Moment hierarchy for the mixed-spin (1, 1/2) Heisenberg model on a bond-depleted pyrochlore lattice, J = (0.2, 0.3, 1)

Spins 1 (A sites) and 1/2 (B sites) sit on an infinite pyrochlore lattice with 1/4 of its bonds removed. Its 3D cell has four sites (A, B1 to B3), and B1(0,0,1) is B1 shifted by (0,0,1) cells. Each cell's nine bonds form three symmetry classes:
class 1, J₁ = 0.2: A–B1(0,0,1), A–B2(0,1,1), A–B3(1,0,1) (making three-arm stars)
class 2, J₂ = 0.3: A–B1, A–B2, A–B3 (making three-arm stars)
class 3, J₃ = 1: B1–B2, B1–B3, B2–B3 (making triangles)
H = Σ J Sᵢ·Sⱼ counts each bond once, with ħ = 1. Bound the ground-state energy per site, e.

Bounds and proved ranges are rounded outwards (lower ends down, upper ends up), and a tiny safety margin can shift even round values. Gaps and percentages come from the printed numbers.

Let c₁, c₂, c₃ be the means of ⟨S·S⟩ over each class. Then e = 0.15 c₁ + 0.225 c₂ + 0.75 c₃. Adding angular momenta shows 3c₁ ≥ −5/2 on a three-arm star (A, B1(0,0,1), B2(0,1,1), B3(1,0,1)), 3c₃ ≥ −3/4 on a triangle (B1, B2, B3) and 3c₂ + 3c₃ ≥ −7/4 on a tetrahedron (B1, B2, B3, A). Multiplying by 0.05, 0.175 and 0.075 and summing gives e ≥ −0.3875.

Any state bounds e from above. These repeat a unit along the given cell vectors, perhaps with commuting or disjoint gates on top, so that interval arithmetic can evaluate them on the infinite lattice.
optimized unit | repeated by | e ≤
16 unentangled spins | (1,0,1) (1,−1,−1) (0,2,0) | −0.1791
16 spins with 36 commuting gates exp(−iθSᶻSᶻ), one a bond, in local axes | (1,0,1) (1,−1,−1) (0,2,0) | −0.2880
two 8-site clusters | (1,0,1) (1,−1,−1) (0,2,0) | −0.2910
two 8-site clusters joined by four 4-site gates | (1,0,1) (1,0,−1) (1,−2,−1) | −0.3008

The matrix ⟨P†Q⟩ over any list of operators is positive semidefinite in every state. A ground state averaged over symmetries keeps its energy, so entries can be equated under translations and 6 point operations, and many vanish or coincide by spin symmetries and time reversal. Optimizing over the remaining entries, or moments, is a semidefinite program, whose dual certificate is verified in interval arithmetic. Lists are centred on A and B1, with 1 included, and reach is the sum of an operator's sites' distances from the centre, in bonds. For example, with A, B1(0,0,1), B1 as sites 0 to 2, the matrix's real part, summed over components, includes
P \ Q | S₀ | S₁ | S₂ | iS₀×S₁ | iS₀×S₂
S₀ | 2 | c₁ | c₂ | −c₁ | −c₂
S₁ | c₁ | 3/4 | ⟨S₁·S₂⟩ | c₁ | 0
S₂ | c₂ | ⟨S₁·S₂⟩ | 3/4 | 0 | c₂
iS₀×S₁ | −c₁ | c₁ | 0 | 1 − (1/2)c₁ | 2⟨S₁·S₂⟩ − Re⟨(S₀·S₁)(S₀·S₂)⟩
iS₀×S₂ | −c₂ | 0 | c₂ | 2⟨S₁·S₂⟩ − Re⟨(S₀·S₁)(S₀·S₂)⟩ | 1 − (1/2)c₂

rung | operators added (how many at each centre) | moments | e ≥ | relative gap to −0.3008 | uncertified c₁, c₂, c₃ | seconds
1 | Sᵢ to reach 1 (7+5) | 8 | −0.4875 | 62% | −1.22, −0.20, −0.34 | <0.1
2 | Sᵢ to reach 3 (49+43) | 105 | −0.4875 | 62% | −1.22, −0.20, −0.34 | <0.1
3 | Sᵢ·Sⱼ on bonds to reach 4 (30+20) | 195 | −0.3702 | 23% | −0.82, −0.26, −0.25 | 0.1
4 | Sᵢ×Sⱼ on bonds to reach 4 (30+20) | 359 | −0.3340 | 11% | −0.62, −0.24, −0.25 | 0.2
5 | rank-2 SᵢSⱼ on bonds to reach 4 (30+20) | 359 | −0.3340 | 11% | −0.62, −0.24, −0.25 | 0.2
6 | products of spins two steps apart to reach 3 (90+69) | 1065 | −0.3291 | 9.4% | −0.60, −0.25, −0.24 | 1
7 | three-spin products to reach 2 (60+24) | 1330 | −0.3219 | 7.0% | −0.60, −0.26, −0.23 | 2
8 | Sᵢ·Sⱼ on bonds to reach 6 (78+73); Sᵢ×Sⱼ on bonds to reach 6 (78+73); rank-2 SᵢSⱼ on bonds to reach 6 (78+73); three-spin products to reach 4 (136+108) | 4162 | −0.3167 | 5.3% | −0.56, −0.25, −0.24 | 36
Rank 2 is the symmetric traceless part of the tensor product, and pairs two steps apart get all three products. Three-spin products live on connected triples, as Sᵢ(Sⱼ·Sₖ) and Sᵢ·(Sⱼ×Sₖ). The levels of a bond require c₁ ≥ −1, but rungs 1 and 2 have −1.22 and −1.22. Rung 3 has −0.82.

Starting from rung 7's −0.3219, each group of operators is either dropped or extended by one shell, and the extensions' gains were used to choose rung 8:
operators | e ≥ if dropped | next reach (how many) | moments | e ≥ if extended
Sᵢ | −0.3239 | 4 (94+88) | 2059 | −0.3214
Sᵢ·Sⱼ on bonds | −0.3224 | 5 (60+48) | 1680 | −0.3203
Sᵢ×Sⱼ on bonds | −0.3235 | 5 (60+48) | 2021 | −0.3192
rank-2 SᵢSⱼ on bonds | −0.3219 | 5 (60+48) | 2371 | −0.3219
products of spins two steps apart | −0.3246 | 4 (180+183) | 3101 | −0.3214
three-spin products | −0.3291 | 3 (112+68) | 1883 | −0.3175
Dropping three-spin products costs most, 0.0072 or 34% of that rung's gap. Of the extensions that were run, that of three-spin products gains most, 0.0044 or 21% of that rung's gap. Adding Sᵢ·Sⱼ on bonds gained 0.1173 at first, but only 0.0005 of that is lost by dropping them now.

Rung 8 raises the −0.3875 worked out above to −0.3167, with a separate certificate that isn't printed. So −0.3167 ≤ e ≤ −0.3008, which is 0.1217 to 0.1376 below the unentangled state's −0.1791. Diagonalizing 16 sites with periods (1,0,2) (1,0,0) (1,−2,0) gives an uncertified −0.3102. Minimizing and maximizing a mean under rung 7 and e ≤ −0.3008 bounds it too.
symmetry-averaged mean | rung 8, uncertified | best trial state | proved range
c₁ | −0.559 | −0.437 | −0.779 to −0.275
c₂ | −0.250 | −0.259 | −0.386 to −0.071
c₃ | −0.235 | −0.236 | −0.251 to −0.166
S·S on A–B2(0,0,1) (2 steps) | 0.151 | not run | −0.052 to 0.260
S·S on A–A(0,0,1) (2 steps) | 0.291 | not run | −0.514 to 0.847
S·S on A–B1(−1,0,0) (3 steps) | −0.102 | not run | −0.496 to 0.376
S·S on A–A(1,0,0) (3 steps) | −0.473 | not run | not run
S·S on A–B2(1,0,0) (4 steps) | 0.217 | not run | not run

At other values of J₂, rung 7 and a state with commuting gates, its repeating unit and angles chosen afresh for each row, give these bounds, beside the rung's uncertified means:
J₂ | e ≥ | e ≤ | relative gap | c₁ | c₂ | c₃ | S·S on A–B2(0,0,1)
−0.3 | −0.3101 | −0.2767 | 12% | −0.66 | 0.15 | −0.24 | 0.17
−0.1 | −0.2908 | −0.2566 | 13% | −0.70 | 0.10 | −0.24 | 0.20
0.1 | −0.2916 | −0.2577 | 13% | −0.69 | −0.13 | −0.24 | 0.20
0.5 | −0.3651 | −0.3295 | 11% | −0.54 | −0.32 | −0.22 | 0.14
0.7 | −0.4168 | −0.3754 | 11% | −0.52 | −0.37 | −0.19 | 0.13
1.1 | −0.5463 | −0.4788 | 14% | −0.47 | −0.52 | −0.06 | 0.08